Choosing N-representability conditions beyond P, Q and G: the valence electrons of SiF⁺ at 2.80 Å

SiF⁺, with its nuclei 2.80 Å apart along z. We keep 10 electrons in 8 atom-centred combinations of RHF/cc-pVDZ orbitals, and freeze the other 12. They are 1 = p(Si→F), 2 = p(F→Si), 3 = s(F), 4 = px(F), 5 = py(F), 6 = s(Si), 7 = px(Si), 8 = py(Si).

H = Σ h_pq E_pq + ½ Σ (pq|rs)(E_pq E_rs − δ_qr E_ps), where E_pq = a_p†a_q + b_p†b_q, and a and b annihilate up and down electrons. Our bounds are for this finite model, defined by these rounded integrals, with h_pq = h_qp, (pq|rs) = (qp|rs) = (rs|pq) and all others zero. Repulsion integrals under 2 were replaced by their mean field. All energies are in millihartree.
h11 = −2817, h22 = −6294, h33 = −7155, h44 = −6316, h55 = −6316, h66 = −2870, h77 = −2513, h88 = −2513, h12 = 20, h13 = −97, h16 = −322, h23 = −178, h26 = 31, h36 = −6, h47 = 26, h58 = 26
(11|11) = 385, (11|22) = 236, (11|33) = 216, (11|44) = 219, (11|55) = 219, (11|66) = 381, (11|77) = 334, (11|88) = 334, (22|22) = 881, (22|33) = 846, (22|44) = 799, (22|55) = 799, (22|66) = 188, (22|77) = 186, (22|88) = 186, (33|33) = 913, (33|44) = 868, (33|55) = 868, (33|66) = 174, (33|77) = 174, (33|88) = 174, (44|44) = 899, (44|55) = 810, (44|66) = 176, (44|77) = 177, (44|88) = 177, (55|55) = 899, (55|66) = 176, (55|77) = 177, (55|88) = 177, (66|66) = 446, (66|77) = 386, (66|88) = 386, (77|77) = 375, (77|88) = 333, (88|88) = 375
(12|12) = 5, (16|16) = 75, (17|17) = 22, (18|18) = 22, (23|23) = 163, (24|24) = 46, (25|25) = 46, (34|34) = 174, (35|35) = 174, (45|45) = 45, (67|67) = 82, (68|68) = 82, (78|78) = 21
(11|12) = 5, (11|13) = −7, (11|16) = 25, (11|23) = 27, (11|36) = −3, (22|12) = −12, (22|13) = 9, (22|16) = 44, (22|23) = 38, (22|26) = −7, (22|47) = −5, (22|58) = −5, (33|12) = −16, (33|13) = 11, (33|16) = 38, (33|23) = −34, (33|26) = −8, (33|36) = 2, (33|47) = −6, (33|58) = −6, (44|12) = −13, (44|13) = 9, (44|16) = 39, (44|23) = 8, (44|26) = −7, (44|47) = −6, (44|58) = −5, (55|12) = −13, (55|13) = 9, (55|16) = 39, (55|23) = 8, (55|26) = −7, (55|47) = −5, (55|58) = −6, (66|12) = −3, (66|13) = −9, (66|16) = −15, (66|23) = 18, (66|36) = −2, (66|47) = −2, (66|58) = −2, (77|13) = −7, (77|16) = 5, (77|23) = 17, (77|26) = −2, (77|36) = −2, (88|13) = −7, (88|16) = 5, (88|23) = 17, (88|26) = −2, (88|36) = −2
(12|16) = 8, (12|23) = 7, (13|23) = −8, (14|34) = 3, (14|67) = 2, (15|35) = 3, (15|68) = 2, (16|23) = 7, (16|26) = −3, (16|36) = −3, (16|47) = 2, (16|58) = 2, (17|24) = 2, (17|34) = 4, (17|67) = 7, (18|25) = 2, (18|35) = 4, (18|68) = 7, (23|26) = 2, (23|36) = −3, (24|34) = 15, (24|67) = 2, (25|35) = 15, (25|68) = 2, (27|67) = −2, (28|68) = −2, (34|37) = −2, (34|67) = 4, (35|38) = −2, (35|68) = 4

How cheaply can we bound the energy E of the lowest singlet to within 0.2? The variational 2-RDM (two-electron reduced density matrix) lower bound, or bootstrap, is a semidefinite program. Its unknowns are the one- and two-body moments (expectation values), and it minimizes ⟨H⟩ under conditions that the true state meets. The moments that it finds, the minimizer, need not be those of any state. They can be taken real, and averaged over spin rotations and the changes of orbitals' signs that leave H unchanged. We start with the sum rules ⟨N⟩ = 10, ⟨E_pq N⟩ = 10⟨E_pq⟩ and ⟨S²⟩ = 0, and with ⟨O†O⟩ ≥ 0 for every O that removes two electrons (the P condition), adds two (Q) or moves one (G). At each step we try further conditions, going on to larger ones, up to a limit, if none gains much. We shortlist them by their results, and from that list keep the cheapest that meets the target, or else the cheapest that gains at least two thirds as much as the best.

For orbital 1, say, α1 = a1†a1, β1 = b1†b1, α1′ = 1 − α1, n1 = E11, m1 = 2 − n1, q1 = n1 − 1, S1 is its spin, and z1, s1 and d1 project on zero, single and double occupation. A configuration lists the number of electrons in each orbital. The upper bound comes from a trial state, here the lowest singlet eigenvector, at −32613.782. Its main configurations, with their weights rounded down, are 11222200 54.9%, 02212210 13.8%, 02221201 13.8%, 02222200 11.5%, 11222020 0.86%, 11222002 0.86%. Numbers are computed in floating point unless they are called proved. Proved bounds are rounded outwards. Unproved energies and gains can be off by 1 in their last digit, as we round them so that they add up. Working uses the printed numbers, an expectation value given without working uses the unrounded moments, and a 0 may be a small number rounded.

Step 1. P, Q and G give −32619.929, which leaves a gap of 6.147. We show a few of the moments, rounded, in units of 10⁻⁴. We mostly pick ones that differ a lot from the trial state's, or that a test below depends on.
moment | meaning | trial state | minimizer
q1 | excess electrons in p(Si→F) | −3854 | −4569
s1 | p(Si→F) singly occupied | 5867 | 5042
z6 | s(Si) empty | 291 | 429
q1q2 | excess electrons in p(Si→F) times excess electrons in p(F→Si) | −4010 | −4534
S1·S2 | spin correlation of p(Si→F) and p(F→Si) | −4315 | −3795
E16² | a pair from s(Si) to p(Si→F) | −777 | −1262
E26E12 | electrons from s(Si) to p(F→Si) and from p(F→Si) to p(Si→F) | −1355 | −728
Against the trial state, the minimizer changes the terms of H that move no electrons by +5.54. Among the others, it saves most on moving a pair from s(Si) to p(Si→F) (−3.63), then a pair from s(Si) to px(Si) (−2.75), then a pair from s(Si) to py(Si) (−2.75).

Erdahl's T1 condition is ⟨O†O + OO†⟩ ≥ 0 for any sum O of products of three annihilators. The three-body terms cancel. T2 is like T1, but for products of a creator followed by two annihilators. The negative eigenvalues of the whole T1 matrix, over spin orbitals, add up to −3311 in those units, with most weight on products of the orbitals 126 (26%), 678 (11%), 478 (8%) and 578 (8%). Those of T2 add up to −14004, led by 6†16 (4%), 1†12 (4%), 4†26 (4%) and 5†26 (4%).

To find the numbered tests, we scan thousands of simple inequalities at the minimizer, and pick a few that it breaks, favouring short ones with a large estimated gain. For contrast, we sometimes add one that it meets.

(1) This tests the amplitude for moving an electron from s(Si) to p(Si→F) with the T2 operators u = b6†a2a6, v = b1†a1a6 and w = b1†a2a6, writing (u,v) for ⟨u†v + vu†⟩.
(u,u) = ⟨α2α6β6′ + α2′α6′β6⟩ = ⟨½ m6 − z6 + ⅔ S2·S6⟩ = ½(984) − 429 + ⅔(−51) = 29
(v,v) = ⟨α1β1′α6 + α1′β1α6′⟩ = ⟨½ s1 + ⅔ S1·S6⟩ = ½(5042) + ⅔(−44) ≈ 2492
(w,w) = ⟨β1′α2α6 + β1α2′α6′⟩ = ⟨¼ − ¼ q1 + ¼ q2 − ¼ q1q2 + ¼ q1m6 − ¼ q2m6 + ⅓ S1·S2 + ⅓ S1·S6 + ⅓ S2·S6⟩ = 2500 − ¼(−4569) + ¼(4578) − ¼(−4534) + ¼(29) − ¼(695) + ⅓(−3795) + ⅓(−44) + ⅓(−51) ≈ 4457
(u,v) = ⟨−a2†b1†b6a1⟩ = ⟨−⅙ E26 − ⅙ E26q1 − ⅓ E16E21⟩ = −⅙(48) − ⅙(−168) − ⅓(−134) ≈ 65
(u,w) = ⟨−b1†b6α2 + b1†b6α6′⟩ = ⟨−⅓ E16 + ½ E16m6 − ⅓ E16q2 − ⅙ E26E12⟩ = −⅓(930) + ½(−114) − ⅓(785) − ⅙(−728) ≈ −507
(v,w) = ⟨a2†a1 − a2†a1β1 − a2†a1α6′⟩ = ⟨½ E21m1 − ⅙ E21m6 − ⅙ E26E61⟩ = ½(4370) − ⅙(−315) − ⅙(−20) ≈ 2241
For O = 5u − v + w, (O,O) = 25(29) + 2492 + 4457 − 10(65) + 10(−507) − 2(2241) = −2528, which is impossible. The trial state gives 593. Mixing in 2528/3121 ≈ 81% of the trial state would repair it, so alone it can close at most that much of the gap.

(2) An odd number of electrons in p(Si→F), p(F→Si) and s(Si) leaves a net spin. With Y = q1 + q2 − 2 m3 − m6 + 1 and T = S1 + S2 + S6, Y + 2Tz is odd, so its square is at least 1, and averaging over rotations gives 3Y² + 4T² ≥ 3.
⟨Y²⟩ = ⟨3 + 2 q1 + 2 q2 − m6 − s1 − s2 + 8 z3 + 2 z6 + 2 q1q2 − 4 q1m3 − 2 q1m6 − 4 q2m3 − 2 q2m6 + 4 m3m6⟩ = 30000 + 2(−4569) + 2(4578) − 984 − 5042 − 5334 + 8(1) + 2(429) + 2(−4534) − 4(9) − 2(29) − 4(40) − 2(695) + 4(8) = 8844
⟨T²⟩ = ⟨¾ s1 + ¾ s2 + ¾ s6 + 2 S1·S2 + 2 S1·S6 + 2 S2·S6⟩ = ¾(5042) + ¾(5334) + ¾(125) + 2(−3795) + 2(−44) + 2(−51) ≈ 96
⟨3Y² + 4T² − 3⟩ = 3(8844) + 4(96) − 30000 = −3084, which is impossible. The trial state gives 30.

T2′ extends T2 by letting each of its two squares add its own single annihilators, on any of the same orbitals, to O. Braces limit O to some orbitals. Three sets in braces give the orbitals for each of O's three factors. Doublet or quartet limits O to that spin.
A condition's cost is its number of Lagrange multipliers: one for an equation or inequality, and r(r + 1)/2 for each spin block with r rows, which makes 6304 for P, Q and G. Its least eigenvalue is that of its matrix at the current minimizer, in the moments' units, with a row for each distinct product of operators. Its gain is the rise in the bound when we add it and solve again.
To search for good orbitals for a type of condition, we estimate the gains of many choices, solve with up to three of the most promising, and list the best. Other candidates may just take the orbitals of a numbered test. In all we solve with 11 conditions, and list 7.
condition | cost | least eigenvalue | gain
(2) alone | 1 | – | 0.122
(1) alone | 1 | – | 0.584
T2 on {1,6}†{6}{1,2} | 46 | −100 | 0.863
T1 on {1,2,6,7} | 220 | −202 | 0.262
quartet T2 on {1,2,4,6,7}†{1,4,6}{2,4,6} | 465 | −182 | 1.638
T2′ on {1,2,6} | 606 | −251 | 1.415
quartet T1 on {1,2,3,4,5,6,7} | 630 | −131 | 0.137
We keep quartet T2 on {1,2,4,6,7}†{1,4,6}{2,4,6}, and the gap falls to 4.509.

Step 2.
moment | meaning | trial state | minimizer
n8 | electrons in py(Si) | 1759 | 2346
z6 | s(Si) empty | 291 | 393
S5·S6 | spin correlation of py(F) and s(Si) | 0 | −157
S6·S8 | spin correlation of s(Si) and py(Si) | 0 | 112
E16² | a pair from s(Si) to p(Si→F) | −777 | −1165

The negative eigenvalues of T1 add up to −2624, led by 126 (14%), 678 (11%), 268 (10%) and 588 (7%). Those of T2 add up to −14151, led by 5†26 (4%), 6†68 (4%), 6†56 (3%) and 1†68 (3%).

(3) The spin of py(Si) can couple to s(Si) only while that holds one electron, and S6·S8 is −¾ in a singlet and ¼ in a triplet. So S6·S8 ≤ ¼ s6.
⟨¼ s6 − S6·S8⟩ = ¼(144) − 112 = −76, which is impossible. The trial state gives 27.1. So alone it can close at most 76/103.1 ≈ 74% of the gap.

(4) The spin of s(Si) can't pair fully with p(Si→F) and py(F) at once. They have spin j ≤ 1, and its product with a spin ½ is at least −(j + 1)/2. So S6·(S1 + S5) ≥ −s6.
⟨s6 + S1·S6 + S5·S6⟩ = 144 + (−74) + (−157) = −87, which is impossible. The trial state gives 53.

(5) An orbital that is empty or doubly occupied acts as a spin ½ (Anderson's pseudospin), which adding a pair flips. W = ¼[(n5 − 1)(n6 − 1) + (E56² + E65²)] is a product of the pseudospins of py(F) and s(Si). It is ¼ or −¾ if neither is singly occupied, and otherwise 0. So W ≤ ¼(1 − s5).
⟨¼(1 − s5) − W⟩ = ⟨¼ m6 + ½ z5 − ¼ m5m6 − ½ E65²⟩ = ¼(930) + ½(0) − ¼(655) − ½(−1) ≈ 69, so it holds. The trial state gives 146.

We can ask that a few orbitals have a positive reduced density matrix, with only the electron numbers and spins that the other orbitals can complete. Its higher moments are new unknowns, shared with any other condition on those orbitals. A density matrix has a row for each allowed state. Higher moments are chosen to make the least eigenvalue as large as possible, even where kept conditions share them.
We solve with 11 conditions, and list 9.
condition | cost | least eigenvalue | gain
(3) alone | 1 | – | 0.227
(3) for every choice of orbitals | 56 | – | 0.249
(5) for every choice of orbitals | 56 | – | 0.000
density matrix of {1,5,6} | 105 | −4.8 | 0.855
(4) for every choice of orbitals | 168 | – | 0.296
quartet T1 on {1,2,3,5,6,8} | 210 | −53 | 0.047
quartet T2 on {1,5,6}†{1,5,6,8}{2,5,6,8} | 465 | −116 | 1.154
T2′ on {1,5,6} | 606 | −75 | 0.791
doublet T1 on {1,6}{1,7,8}{2,5,6,8} | 703 | −138 | 0.601
We keep the density matrix of {1,5,6}, and the gap falls to 3.654.

Step 3.
moment | meaning | trial state | minimizer
m4m6 | holes in px(F) times holes in s(Si) | 114 | 417
m4n7 | holes in px(F) times electrons in px(Si) | 1507 | 1769
S1·S2 | spin correlation of p(Si→F) and p(F→Si) | −4315 | −4027
S1·S8 | spin correlation of p(Si→F) and py(Si) | 3 | −96
E76² | a pair from s(Si) to px(Si) | −2030 | −2293

The negative eigenvalues of T1 add up to −2084, led by 126 (14%), 267 (8%), 678 (8%) and 588 (6%). Those of T2 add up to −10715, led by 6†47 (4%), 6†58 (3%), 5†26 (3%) and 6†68 (3%).

(6) This tests the amplitude for moving a pair from s(Si) to px(Si) with the T2 operators u = a6†a4a7 and v = b7†a4b6.
(u,u) = ⟨α4α6′α7 + α4′α6α7′⟩ = ⟨½ m4 − ¼ m4m6 − ¼ m4n7 + ¼ m6n7 − ⅓ S4·S6 + ⅓ S4·S7 − ⅓ S6·S7⟩ = ½(1674) − ¼(417) − ¼(1769) + ¼(799) − ⅓(−11) + ⅓(−1182) − ⅓(9) ≈ 97
(v,v) = ⟨α4β6β7′ + α4′β6′β7⟩ = ⟨1 − ½ m4 − ½ m6 − ½ n7 + ¼ m4m6 + ¼ m4n7 + ¼ m6n7 − ⅓ S4·S6 + ⅓ S4·S7 − ⅓ S6·S7⟩ = 10000 − ½(1674) − ½(882) − ½(1921) + ¼(417) + ¼(1769) + ¼(799) − ⅓(−11) + ⅓(−1182) − ⅓(9) ≈ 8114
(u,v) = ⟨a7†b7†b6a6⟩ = ⟨½ E76²⟩ = ½(−2293) = −1146.5
For O = 7u + v, (O,O) = 49(97) + 8114 + 14(−1146.5) = −3184, which is impossible. The trial state gives 199.

(7) This tests the amplitude for moving a pair from s(Si) to px(Si) with the T1 operators u = a4a7b7 and v = a4a6b6.
(u,u) = ⟨α4α7β7 + α4′α7′β7′⟩ = ⟨½ m4 + d7 − ½ m4n7⟩ = ½(1674) + 147 − ½(1769) = 99.5
(v,v) = ⟨α4α6β6 + α4′α6′β6′⟩ = ⟨1 − ½ m4 − m6 + z6 + ½ m4m6⟩ = 10000 − ½(1674) − 882 + 378 + ½(417) = 8867.5
(u,v) = ⟨a7†b7†b6a6⟩ = ⟨½ E76²⟩ = ½(−2293) = −1146.5
For O = 8u + v, (O,O) = 64(99.5) + 8867.5 + 16(−1146.5) = −3108.5, which is impossible. The trial state gives 766.

Three-positivity is ⟨O†O⟩ ≥ 0 for every O with terms of degree one and three, with the three-body moments as new unknowns.
We solve with 22 conditions, and list 12. From a long list like this one we also drop some at random, but never the best of all.
condition | cost | least eigenvalue | gain
(7) with any coefficients | 3 | −48 | 0.006
density matrix of {4,6,7} | 105 | −7.6 | 0.068
quartet T2 on {1,6,8}†{1,6,8}{5,6,8} | 171 | −54 | 0.283
quartet T1 on {1,2,3,5,6,8} | 210 | −34 | 0.045
(6) for every choice of orbitals | 336 | – | 0.158
T2 on {1,2,6,7}†{4,6}{4,7} | 484 | −75 | 0.108
T2′ on {1,2,6} | 606 | −59 | 0.294
T1 on {1,2,6,7,8} | 875 | −76 | 0.197
density matrix of {1,6,7,8} | 902 | −1.5 | 1.759
quartet T2 on {1,2,6}†{1,5,6,7,8}{4,5,6,7,8} | 1035 | −65 | 0.505
three-positivity on {1,2,6} | 1094 | −36 | 0.497
T1 on {1,2,5,6,7,8} | 2695 | −100 | 0.381
We keep the density matrix of {1,6,7,8}, and the gap falls to 1.895.

Step 4.
moment | meaning | trial state | minimizer
m5m6 | holes in py(F) times holes in s(Si) | 114 | 327
m5n8 | holes in py(F) times electrons in py(Si) | 1507 | 1777
S1·S2 | spin correlation of p(Si→F) and p(F→Si) | −4315 | −4122
S4·S8 | spin correlation of px(F) and py(Si) | 0 | −49
E16 | an electron from s(Si) to p(Si→F) | 927 | 969
Against the trial state, the minimizer changes the terms of H that move no electrons by +0.61. Among the others, it saves most on moving an electron from s(Si) to p(Si→F) (−0.91), then a pair from s(Si) to p(Si→F) (−0.75), then two electrons from py(F) and s(Si) to p(Si→F) and py(Si) (−0.49).

The negative eigenvalues of T1 add up to −1039, led by 126 (30%), 588 (8%), 578 (8%) and 477 (7%). Those of T2 add up to −5935, led by 6†58 (5%), 5†26 (4%), 6†68 (4%) and 6†16 (3%).

(8) This tests the amplitude for moving a pair from s(Si) to py(Si) with the T2 operators u = b6†a5a8 and v = b8†a5a6.
(u,u) = ⟨α5β6′α8 + α5′β6α8′⟩ = ⟨½ m5 − ¼ m5m6 − ¼ m5n8 + ¼ m6n8 + ⅓ S5·S6 + ⅓ S5·S8 + ⅓ S6·S8⟩ = ½(1684) − ¼(327) − ¼(1777) + ¼(686) + ⅓(−23) + ⅓(−1183) + ⅓(4) ≈ 87
(v,v) = ⟨α5α6β8′ + α5′α6′β8⟩ = ⟨1 − ½ m5 − ½ m6 − ½ n8 + ¼ m5m6 + ¼ m5n8 + ¼ m6n8 + ⅓ S5·S6 + ⅓ S5·S8 + ⅓ S6·S8⟩ = 10000 − ½(1684) − ½(757) − ½(1951) + ¼(327) + ¼(1777) + ¼(686) + ⅓(−23) + ⅓(−1183) + ⅓(4) ≈ 8101
(u,v) = ⟨−a8†b8†b6a6⟩ = ⟨−½ E86²⟩ = −½(−2041) = 1020.5
For O = 8u − v, (O,O) = 64(87) + 8101 − 16(1020.5) = −2659, which is impossible. The trial state gives 67.

We solve with 17 conditions, and list 12.
condition | cost | least eigenvalue | gain
(8) for every choice of orbitals | 336 | – | 0.106
T2 on {5,6,8} | 423 | −41 | 0.052
quartet T2 on {1,2,6}†{1,5,6,7,8}{4,5,6,7,8} | 1035 | −31 | 0.167
quartet T1 | 1596 | −43 | 0.058
density matrices of {1,2,5,6} and {1,5,6,8} | 1804 | −2.0 | 0.861
doublet T1 on {1,2,5,8}{1,5,6,7}{1,2,3,6,7,8} | 4465 | −88 | 0.321
T1 on {1,2,3,5,6,7,8} | 6958 | −96 | 0.335
T2′ on {1,2,5,6,8}†{1,6,8}{1,2,5,6} | 7140 | −91 | 0.474
T1 on {1,2,4,8}{1,5,6,7}{2,3,4,6,7,8} | 8679 | −88 | 0.335
doublet T1 | 14196 | −101 | 0.491
all of T1 | 15792 | −101 | 0.491
T2′ on {1,2,4,5,6,8}†{1,6,7,8}{1,2,5,6,7,8} | 24891 | −232 | 1.129
We keep the density matrices of {1,2,5,6} and {1,5,6,8}, and the gap falls to 1.034.

Step 5.
moment | meaning | trial state | minimizer
m4 | holes in px(F) | 1506 | 1628
m4n7 | holes in px(F) times electrons in px(Si) | 1507 | 1639
S4·S7 | spin correlation of px(F) and px(Si) | −1129 | −1211
E16 | an electron from s(Si) to p(Si→F) | 927 | 940
E16² | a pair from s(Si) to p(Si→F) | −777 | −835

The negative eigenvalues of T1 add up to −521, led by 126 (23%), 477 (7%), 588 (7%) and 488 (5%). Those of T2 add up to −3636, led by 6†47 (4%), 6†67 (3%), 4†26 (3%) and 6†48 (3%).

(9) This tests the amplitude for moving a pair from s(Si) to px(Si) with the T2 operators u = b6†a4a7, v = b6†a1a6 and w = b7†a4a6.
(u,u) = ⟨α4β6′α7 + α4′β6α7′⟩ = ⟨½ m4 − ¼ m4m6 − ¼ m4n7 + ¼ m6n7 + ⅓ S4·S6 + ⅓ S4·S7 + ⅓ S6·S7⟩ = 113
(v,v) = ⟨α1α6β6′ + α1′α6′β6⟩ = ⟨½ m6 − z6 + ⅔ S1·S6⟩ = 20
(w,w) = ⟨α4α6β7′ + α4′α6′β7⟩ = ⟨1 − ½ m4 − ½ m6 − ½ n7 + ¼ m4m6 + ¼ m4n7 + ¼ m6n7 + ⅓ S4·S6 + ⅓ S4·S7 + ⅓ S6·S7⟩ = 8104
(u,v) = ⟨a4†a7†a6a1⟩ = ⟨⅙ E41E76 − ⅙ E71E46⟩ = 7
(u,w) = ⟨−a7†b7†b6a6⟩ = ⟨−½ E76²⟩ = 1021
(v,w) = ⟨−a1†b7†b6a4⟩ = ⟨−⅓ E14E76 − ⅙ E74E16⟩ = 125
For O = 8u + 2v − w, (O,O) = 64(113) + 4(20) + 8104 + 32(7) − 16(1021) − 4(125) = −1196, which is impossible. The trial state gives 134.

We solve with 10 conditions, and list 9.
condition | cost | least eigenvalue | gain
(9) alone | 1 | – | 0.025
T2 on {6,7}†{1,4}{6,7} | 172 | −17 | 0.026
quartet T1 | 1596 | −14 | 0.062
doublet T1 on {1,6,7,8}{1,2,4,6,7}{1,3,4,5,8} | 7260 | −44 | 0.094
T2 on {1,2,4,6,7}†{1,2,6,7}{2,4,6,7} | 7945 | −52 | 0.182
doublet T1 | 14196 | −68 | 0.288
all of T1 | 15792 | −68 | 0.288
T2′ on {1,2,3,6,7,8} | 30201 | −87 | 0.345
T2′ on {1,4,6,7,8}†{1,2,3,6,7,8}{1,2,4,5,6,7,8} | 57696 | −140 | 0.614
We keep T2′ on {1,4,6,7,8}†{1,2,3,6,7,8}{1,2,4,5,6,7,8}, and the gap falls to 0.420.

Step 6.
moment | meaning | trial state | minimizer
n7 | electrons in px(Si) | 1759 | 1824
S1·S2 | spin correlation of p(Si→F) and p(F→Si) | −4315 | −4256
S2·S7 | spin correlation of p(F→Si) and px(Si) | −3 | −18
E13 | an electron from s(F) to p(Si→F) | 218 | 228
E16² | a pair from s(Si) to p(Si→F) | −777 | −800

The negative eigenvalues of T1 add up to −76, led by 126 (21%), 112 (12%), 477 (7%) and 158 (7%). Those of T2 add up to −340, led by 1†68 (8%), 5†26 (6%), 1†16 (3%) and 6†66 (3%).

condition | cost | least eigenvalue | gain
quartet T1 | 1596 | −3.0 | 0.005
quartet T2 | 25200 | −9.1 | 0.027
T2′ on {1,2,3,4,5,6} | 30201 | −2.0 | 0.072
T2′ on {1,2,3,6,7,8} | 30201 | −5.3 | 0.085
We keep T2′ on {1,2,3,6,7,8}, and the gap falls to 0.335.

Step 7.
moment | meaning | trial state | minimizer
s1 | p(Si→F) singly occupied | 5867 | 5771
S1·S2 | spin correlation of p(Si→F) and p(F→Si) | −4315 | −4238
S2·S7 | spin correlation of p(F→Si) and px(Si) | −3 | −25
E13 | an electron from s(F) to p(Si→F) | 218 | 228
E16 | an electron from s(Si) to p(Si→F) | 927 | 939
Against the trial state, the minimizer changes the terms of H that move no electrons by +0.06. Among the others, it saves most on moving an electron from s(Si) to p(Si→F) (−0.21), then an electron from s(F) to p(Si→F) (−0.15), then a pair from s(Si) to p(Si→F) (−0.14).

The negative eigenvalues of T2 add up to −310, led by 1†68 (9%), 5†26 (7%), 6†68 (4%) and 1†16 (3%).

condition | cost | least eigenvalue | gain
three-positivity on {1,2,5,6,8} | 21330 | −11 | 0.079
T2′ on {1,2,5,6,7,8} | 30201 | −23 | 0.040
T2′ on {1,2,3,4,5,6} | 30201 | 0 | 0.001
T2 on {1,2,3,4,5,6,7}†{1,6,7,8}{1,2,3,4,5,6,7,8} | 68551 | −15 | 0.052
The last addition has cut the gain of T2′ on {1,2,3,4,5,6} from 0.072 to 0.001. We keep three-positivity on {1,2,5,6,8}, and the gap falls to 0.256.

Step 8.
moment | meaning | trial state | minimizer
n7 | electrons in px(Si) | 1759 | 1815
S1·S2 | spin correlation of p(Si→F) and p(F→Si) | −4315 | −4260
S2·S7 | spin correlation of p(F→Si) and px(Si) | −3 | −16
E13 | an electron from s(F) to p(Si→F) | 218 | 226
E16 | an electron from s(Si) to p(Si→F) | 927 | 935

The negative eigenvalues of T1 add up to −31, led by 477 (22%), 147 (13%), 112 (13%) and 114 (8%). Those of T2 add up to −179, led by 8†17 (4%), 5†24 (4%), 5†14 (3%) and 2†47 (3%).

condition | cost | least eigenvalue | gain
quartet T1 | 1596 | −0.24 | 0.000
doublet T1 | 14196 | −6.1 | 0.007
three-positivity on {1,2,4,6,7} | 21330 | −6.1 | 0.054
T2 on {1,2,3,4,5,6,7}†{1,6,7,8}{1,2,3,4,5,6,7,8} | 68551 | −5.8 | 0.016
We keep three-positivity on {1,2,4,6,7}, and the gap falls to 0.202.

We stop here, at our limit of eight steps.

These eight additions cost 133833, and fall short of the target. Leaving out each addition in turn would lose 0.000, 0.000, 0.072, 0.051, 0.021, 0.054, 0.083 and 0.054. For comparison, P, Q and G would leave 4.319 with all of T1 at a cost of 15792, or 0.140 with all of T2′ at a cost of 164856.

For the conditions that we kept, the Lagrange multipliers write H as a constant plus terms with nonnegative expectation values (a sum-of-squares certificate, too long to print). Rounding them and the trial state, checking in exact arithmetic and rounding the result outwards proves −32613.985 ≤ E ≤ −32613.782.
Evaluating the certificate in the trial state shows where the remaining gap is, rounded so as to add up: 0.004 in P, 0.012 in Q, 0.039 in G, 0.013 in the density matrix of {1,6,7,8}, 0.017 in the density matrices of {1,2,5,6} and {1,5,6,8}, 0.026 in T2′ on {1,4,6,7,8}†{1,2,3,6,7,8}{1,2,4,5,6,7,8}, 0.042 in T2′ on {1,2,3,6,7,8}, 0.015 in three-positivity on {1,2,5,6,8} and 0.034 in three-positivity on {1,2,4,6,7}. The other conditions have under 0.001 each.